Raising a 2-RDM bound without knowing the answer: 7 electrons in 7 orbitals of the radical O[CH]C=S

The radical C₂H₃OS (SMILES O[CH]C=S, with its heavy atoms numbered from the left). It lies in the xy plane. Bond lengths in Å: C2–C3 1.36; C3–S 1.70. We keep 7 electrons in 7 localized ROHF/6-31G orbitals of the doublet, and freeze the other 32. Filled in the mean field: 1 = σ(C3–S), 2 = πz(C2–C3–S), 3 = p(S). Half filled: 4 = pz(C2) − pz(S). Empty: 5 = πz*(C2–C3), 6 = σ*(C3–S), 7 = outer p(S). Outer orbitals lie beyond the valence shells.

H = Σ h_pq E_pq + ½ Σ (pq|rs)(E_pq E_rs − δ_qr E_ps), where E_pq = a_p†a_q + b_p†b_q, and a and b annihilate up and down electrons. Our bounds are for this finite model, defined by these rounded integrals, with h_pq = h_qp, (pq|rs) = (qp|rs) = (rs|pq) and all others zero. Repulsion integrals under 6 were replaced by their mean field. All energies are in millihartree.
h11 = −3316, h22 = −2434, h33 = −2513, h44 = −2341, h55 = −1886, h66 = −2387, h77 = −1473, h13 = 5, h16 = −27, h17 = 13, h24 = 176, h25 = 259, h37 = 364, h45 = 194, h67 = −3
(11|11) = 628, (11|22) = 400, (11|33) = 393, (11|44) = 367, (11|55) = 356, (11|66) = 543, (11|77) = 317, (22|22) = 404, (22|33) = 270, (22|44) = 300, (22|55) = 406, (22|66) = 380, (22|77) = 231, (33|33) = 462, (33|44) = 370, (33|55) = 229, (33|66) = 380, (33|77) = 368, (44|44) = 382, (44|55) = 275, (44|66) = 360, (44|77) = 306, (55|55) = 476, (55|66) = 346, (55|77) = 199, (66|66) = 519, (66|77) = 312, (77|77) = 329
(12|12) = 33, (13|13) = 26, (14|14) = 15, (15|15) = 16, (16|16) = 130, (17|17) = 8, (24|24) = 69, (25|25) = 101, (26|26) = 15, (34|34) = 20, (36|36) = 20, (37|37) = 61, (45|45) = 46, (46|46) = 18, (47|47) = 7, (56|56) = 15, (67|67) = 11
(11|16) = 51, (11|17) = −13, (11|24) = −22, (11|25) = −90, (11|37) = −77, (11|45) = −48, (22|16) = 69, (22|24) = 48, (22|25) = −48, (22|37) = −31, (33|16) = −68, (33|24) = −73, (33|25) = −16, (33|37) = −92, (33|45) = −49, (44|16) = −43, (44|24) = −55, (44|37) = −68, (44|45) = −35, (55|13) = −7, (55|16) = 84, (55|24) = 84, (55|37) = −20, (55|45) = 43, (66|16) = 51, (66|17) = −11, (66|24) = −18, (66|25) = −83, (66|37) = −74, (66|45) = −51, (77|13) = 8, (77|16) = −48, (77|24) = −54, (77|25) = −16, (77|36) = −6, (77|37) = −52, (77|45) = −38
(12|14) = −11, (12|15) = −19, (12|26) = 10, (12|46) = 17, (12|56) = −19, (13|17) = −11, (13|36) = −20, (13|67) = 13, (14|26) = 8, (14|46) = −14, (15|26) = −13, (15|56) = 14, (16|24) = 58, (16|25) = −50, (16|37) = 32, (16|45) = 6, (16|67) = −6, (17|36) = 10, (17|67) = −8, (23|34) = −10, (24|37) = 24, (24|45) = 35, (25|45) = 51, (26|56) = −11, (36|67) = −12, (37|45) = 15, (46|56) = −9

We want a good lower bound on the energy E of the lowest doublet, and will compare with a trial state only at the end. The variational 2-RDM (two-electron reduced density matrix) lower bound, or bootstrap, is a semidefinite program. Its unknowns are the one- and two-body moments (expectation values), and it minimizes ⟨H⟩ under conditions that the true state meets. The moments that it finds, the minimizer, need not be those of any state. They can be taken real, and averaged over spin rotations and the changes of orbitals' signs that leave H unchanged. For an open shell, averaging over rotations makes the program smaller but the bound weaker. We start with the sum rules ⟨N⟩ = 7, ⟨E_pq N⟩ = 7⟨E_pq⟩ and ⟨S²⟩ = ¾, and with ⟨O†O⟩ ≥ 0 for every O that removes two electrons (the P condition), adds two (Q) or moves one (G). At each step we try further conditions, going on to larger ones, up to a limit, if none gains much. We shortlist them by their results, and from that list keep the cheapest that gains at least nine tenths as much as the best.

For orbital 1, say, α1 = a1†a1, β1 = b1†b1, α1′ = 1 − α1, n1 = E11, m1 = 2 − n1, q1 = n1 − 1, S1 is its spin, and z1, s1 and d1 project on zero, single and double occupation. Numbers are computed in floating point unless they are called proved. Proved bounds are rounded outwards. Unproved energies and gains can be off by 1 in their last digit, as we round them so that they add up. Working uses the printed numbers, an expectation value given without working uses the unrounded moments, and a 0 may be a small number rounded.

Step 1. P, Q and G give −11326.979. We show a few of the moments, rounded, in units of 10⁻⁴.
moment | meaning | minimizer
n5 | electrons in πz*(C2–C3) | 765
m2 | holes in πz(C2–C3–S) | 685
n6 | electrons in σ*(C3–S) | 257
m2n5 | holes in πz(C2–C3–S) times electrons in πz*(C2–C3) | 1188
m1n6 | holes in σ(C3–S) times electrons in σ*(C3–S) | 410
m1m2 | holes in σ(C3–S) times holes in πz(C2–C3–S) | 223
S2·S4 | spin correlation of πz(C2–C3–S) and orbital 4 | −131
S1·S6 | spin correlation of σ(C3–S) and σ*(C3–S) | −67
S4·S5 | spin correlation of orbital 4 and πz*(C2–C3) | −61
E52² | a pair from πz(C2–C3–S) to πz*(C2–C3) | −2682
E61² | a pair from σ(C3–S) to σ*(C3–S) | −1508
E61E52 | electrons from σ(C3–S) to σ*(C3–S) and from πz(C2–C3–S) to πz*(C2–C3) | 1390

Erdahl's T2 condition is ⟨O†O + OO†⟩ ≥ 0 for any sum O of products of a creator followed by two annihilators. The three-body terms cancel. The negative eigenvalues of the whole T2 matrix, over spin orbitals, add up to −8637 in those units, with most weight on products of the orbitals 2†25 (5%), 2†24 (5%), 5†45 (5%) and 5†25 (4%).

To find the numbered tests, we scan thousands of simple inequalities at the minimizer, and pick a few that it breaks, favouring short ones with a large estimated gain.

(1) W = S1·S6 − S2·S6 vanishes unless σ*(C3–S) has an unpaired electron. If only orbital 1 has one too, W ≥ −¾, and if only 2 has, W ≥ −¼. If both have, W is 0 in the quartet and ±½√3 in the doublets. So, rounding down, W ≥ −⅞ s6.
⟨⅞ s6 + S1·S6 − S2·S6⟩ = ⅞(86) + (−67) − 37 = −28.75, which is impossible.

(2) The spin of πz(C2–C3–S) can couple to σ*(C3–S) only while that holds one electron, and S2·S6 is −¾ in a singlet and ¼ in a triplet. So S2·S6 ≤ ¼ s6.
⟨¼ s6 − S2·S6⟩ = ¼(86) − 37 = −15.5, which is impossible.

T2′ extends T2 by letting each of its two squares add its own single annihilators, on any of the same orbitals, to O. Braces limit O to some orbitals. Three sets in braces give the orbitals for each of O's three factors. Doublet or quartet limits O to that spin. We can ask that a few orbitals have a positive reduced density matrix, with only the electron numbers and spins that the other orbitals can complete. Its higher moments are new unknowns, shared with any other condition on those orbitals.
A condition's cost is its number of Lagrange multipliers: one for an equation or inequality, and r(r + 1)/2 for each spin block with r rows, which makes 3724 for P, Q and G. Its least eigenvalue is that of its matrix at the current minimizer, in the moments' units, with a row for each distinct product of operators. Its gain is the rise in the bound when we add it and solve again. A density matrix has a row for each allowed state. Higher moments are chosen to make the least eigenvalue as large as possible, even where kept conditions share them.
To search for good orbitals for a type of condition, we estimate the gains of many choices, solve with up to three of the most promising, and list the best. Other candidates may just take the orbitals of a numbered test. In all we solve with 20 conditions, and list 10.
condition | cost | least eigenvalue | gain
(1) alone | 1 | – | 0.173
density matrix of {2,6} | 15 | −7.8 | 0.107
(2) for every choice of orbitals | 42 | – | 0.164
density matrix of {2,4,5} | 105 | −9.1 | 2.990
T2 on {1,6}†{2,4,5}{2,4,5} | 192 | −78 | 2.799
(1) for every choice of orbitals | 210 | – | 0.210
quartet T2 on {1,2,4,5} | 300 | −99 | 1.401
density matrices of all pairs | 315 | −7.8 | 0.316
T2 on {2,4,5} | 423 | −125 | 2.173
T2′ on {2,4,5} | 606 | −135 | 2.529
We keep the density matrix of {2,4,5}, and the bound rises to −11323.989.

Step 2. From here on we mostly pick moments that have changed a lot, or that a test below depends on.
moment | meaning | last minimizer | minimizer
d6 | σ*(C3–S) doubly occupied | 86 | 94
m3 | holes in p(S) | 137 | 120
z2 | πz(C2–C3–S) empty | 263 | 176
m2q4 | holes in πz(C2–C3–S) times excess electrons in orbital 4 | 72 | −9
E61E25 | electrons from σ(C3–S) to σ*(C3–S) and from πz*(C2–C3) to πz(C2–C3–S) | −283 | −203

T1 is like T2, but for products of three annihilators. The negative eigenvalues of T1 add up to −1559, led by 126 (8%), 146 (8%), 156 (6%) and 145 (6%). Those of T2 add up to −6556, led by 6†16 (4%), 2†16 (3%), 2†15 (3%) and 5†26 (3%).

(3) This tests the amplitude for moving two electrons from σ(C3–S) and πz*(C2–C3) to πz(C2–C3–S) and σ*(C3–S) with the T2 operators u = b6†a1a6 and v = b5†a2a6, writing (u,v) for ⟨u†v + vu†⟩.
(u,u) = ⟨α1α6β6′ + α1′α6′β6⟩ = ⟨α6 − α1′α6 + α1′β6 − α6β6⟩ = 123 − 119 + 86 − 94 = −4, which is already impossible
(v,v) = ⟨α2β5′α6 + α2′β5α6′⟩ = ⟨α6 + α2′β5 − α2′α6 − β5α6⟩ = 123 + 265 − 49 − 72 = 267
(u,v) = ⟨−a2†b6†b5a1⟩ = −89
For O = 4u + v, (O,O) = 16(−4) + 267 + 8(−89) = −509, which is impossible.

(4) X = β4 + α7 − α3′ takes integer values, so X(X − 1) ≥ 0.
⟨½X(X − 1)⟩ = ⟨α3′ − α3′β4 − α3′α7 + β4α7⟩ = 60 − 49 − 37 + 16 = −10, which is impossible.

(5) The spin of σ*(C3–S) can't pair fully with σ(C3–S) and πz*(C2–C3) at once. They have spin j ≤ 1, and its product with a spin ½ is at least −(j + 1)/2. So S6·(S1 + S5) ≥ −s6.
⟨s6 + S1·S6 + S5·S6⟩ = 60 + (−49) + (−50) = −39, which is impossible.

We solve with 32 conditions, and list 12. From a long list like this one we also drop some at random, but never the best of all.
condition | cost | least eigenvalue | gain
(3) alone | 1 | – | 0.524
(4) alone | 1 | – | 0.050
quartet T2 on {1,2,6} | 45 | −22 | 0.291
T2 on {5,6}†{6}{1,2} | 46 | −30 | 0.527
T2′ on {2,6} | 81 | −12 | 0.007
density matrix of {3,4,7} | 105 | −1.1 | 0.079
density matrix of {1,5,6} | 105 | −1.5 | 0.522
T2 on {1,6}†{2,4,5}{2,4,5} | 192 | −57 | 1.222
T2′ on {1,2,6} | 606 | −22 | 0.745
T1 on {1,2,4,5,6} | 875 | −56 | 2.595
quartet T2 on {1,2,4,5,6} | 1275 | −47 | 1.841
T2 on {1,2,4,5,6}†{1,4}{1,4,5,6} | 2155 | −60 | 2.044
We keep T1 on {1,2,4,5,6}, and the bound rises to −11321.394.

Step 3.
moment | meaning | last minimizer | minimizer
m1n5 | holes in σ(C3–S) times electrons in πz*(C2–C3) | 212 | 85
S1·S4 | spin correlation of σ(C3–S) and orbital 4 | 27 | −10
S2·S3 | spin correlation of πz(C2–C3–S) and p(S) | 8 | 16
S3·S4 | spin correlation of p(S) and orbital 4 | 6 | 19
E63² | a pair from p(S) to σ*(C3–S) | −864 | −998

The negative eigenvalues of T1 add up to −636, led by 127 (9%), 347 (8%), 237 (7%) and 166 (7%). Those of T2 add up to −3133, led by 6†16 (4%), 3†16 (4%), 6†27 (4%) and 1†16 (3%).

(6) Let T = S3 + S7, the spin of p(S) and outer p(S), and R = S − T. They must couple to spin ½, so T·S = ½(S² + T² − R²) is 0 if T² = 0, and otherwise has these ranges: T² = ¾, −¼ to ¾; T² = 2, −½ to 1. So T² − T·S ≥ 0.
⟨T·R⟩ = ⟨S1·S3 + S2·S3 + S3·S4 + S3·S5 + S3·S6 + S1·S7 + S2·S7 + S4·S7 + S5·S7 + S6·S7⟩ = 9 + 16 + 19 + 18 + (−1) + (−5) + 14 + 11 + 12 + (−15) = 78
With T·S = T² + T·R, ⟨T² − T·S⟩ = ⟨−T·R⟩ = −78, which is impossible.

(7) While p(S) holds one electron, the other orbitals have spin 0 or 1, to make ½ in all. Then S3·S = ½(S² + S3² − (S − S3)²) is ¾ or −¼. So S3·S ≤ ¾ s3.
⟨S3·S⟩ = ⟨¾ s3 + S1·S3 + S2·S3 + S3·S4 + S3·S5 + S3·S6 + S3·S7⟩ = ¾(51) + 9 + 16 + 19 + 18 + (−1) + (−20) ≈ 79
⟨¾ s3 − S3·S⟩ = ¾(51) − 79 ≈ −41, which is impossible.

We solve with 19 conditions, and list 12.
condition | cost | least eigenvalue | gain
(6) alone | 1 | – | 0.478
(7) alone | 1 | – | 0.115
(7) for every choice of orbitals | 7 | – | 0.129
(6) for every choice of orbitals | 21 | – | 0.478
T2 on {1,2,4,5,6}†{1,4}{1,4,5,6} | 2155 | −14 | 0.409
T2 on {1,3,6,7} | 2380 | −25 | 0.491
T2′ on {1,3,6,7} | 2928 | −35 | 0.852
quartet T2 on {1,2,4,5,6,7} | 4095 | −23 | 0.788
all of T1 | 6958 | −28 | 1.147
quartet T2 on {1,2,4,5,6,7}†{1,3,4,5,6,7}{2,3,4,5,6,7} | 8001 | −24 | 0.996
T2 on {1,2,4,5,6} | 9150 | −21 | 1.024
T2′ on {1,2,4,5,6} | 10455 | −39 | 1.572
We keep T2′ on {1,2,4,5,6}, and the bound rises to −11319.822.

Step 4.
moment | meaning | last minimizer | minimizer
m3 | holes in p(S) | 150 | 98
S2·S3 | spin correlation of πz(C2–C3–S) and p(S) | 16 | −9
S3·S7 | spin correlation of p(S) and outer p(S) | −20 | −19
S6·S7 | spin correlation of σ*(C3–S) and outer p(S) | −15 | −22
E71E63 | electrons from σ(C3–S) to outer p(S) and from p(S) to σ*(C3–S) | −98 | −271

The negative eigenvalues of T1 add up to −515, led by 127 (14%), 356 (11%), 237 (7%) and 347 (6%). Those of T2 add up to −2263, led by 6†27 (6%), 7†56 (5%), 6†17 (4%) and 2†36 (3%).

(8) The spin of outer p(S) can't pair fully with p(S) and σ*(C3–S) at once. They have spin j ≤ 1. So S7·(S3 + S6) ≥ −s7.
⟨s7 + S3·S7 + S6·S7⟩ = 33 + (−19) + (−22) = −8, which is impossible.

We solve with 9 conditions, and list 6.
condition | cost | least eigenvalue | gain
(8) alone | 1 | – | 0.024
(8) for every choice of orbitals | 105 | – | 0.024
density matrix of {1,3,6,7} | 943 | −0.48 | 0.657
quartet T2 on {1,2,3,5,6,7} | 4095 | −20 | 0.364
all of T1 | 6958 | −26 | 0.618
T2 on {2,3,5,6,7}†{1,2,7}{2,3,5,6,7} | 10345 | −16 | 0.265
We keep the density matrix of {1,3,6,7}, and the bound rises to −11319.165.

We stop here, as the conditions' gains have become small next to their total so far.

How much is still missing? The bound has risen by 7.814, while the sum of T2's negative eigenvalues, in units of 10⁻³, has gone from −864 to −110. But that sum can't see what T2 itself misses, so a small one doesn't mean a small gap. To know, we need an upper bound.
A configuration lists the number of electrons in each orbital. The upper bound comes from a trial state, here the lowest doublet eigenvector, at −11317.775. Its main configurations, with their weights rounded down, are 2221000 93.6%, 2121100 1.8%, 2021200 1.5%, 2220100 0.64%, 2120200 0.49%, 0221020 0.49%. So the gap was 9.204 and is now 1.390, with 85% of it closed.

These four additions cost 12378. Leaving out each addition in turn would lose 0.000, 0.051, 1.128 and 0.657. So the density matrix of {2,4,5} could now be dropped. For comparison, P, Q and G would leave 2.697 with all of T1 at a cost of 6958, or 0.314 with all of T2′ at a cost of 74781.

For the member of the multiplet with Sz = S, which S₊ annihilates, instead of the average over rotations, P, Q and G alone would cost 10675 and leave an energy gap of 3.466.

For the conditions that we kept, the Lagrange multipliers write H as a constant plus terms with nonnegative expectation values (a sum-of-squares certificate, too long to print). Rounding them and the trial state, checking in exact arithmetic and rounding the result outwards proves −11319.166 ≤ E ≤ −11317.774.
Evaluating the certificate in the trial state shows where the remaining gap is, rounded so as to add up: 0.035 in P, 0.089 in Q, 0.466 in G, 0.090 in T1 on {1,2,4,5,6}, 0.557 in T2′ on {1,2,4,5,6} and 0.153 in the density matrix of {1,3,6,7}. The other condition has under 0.001.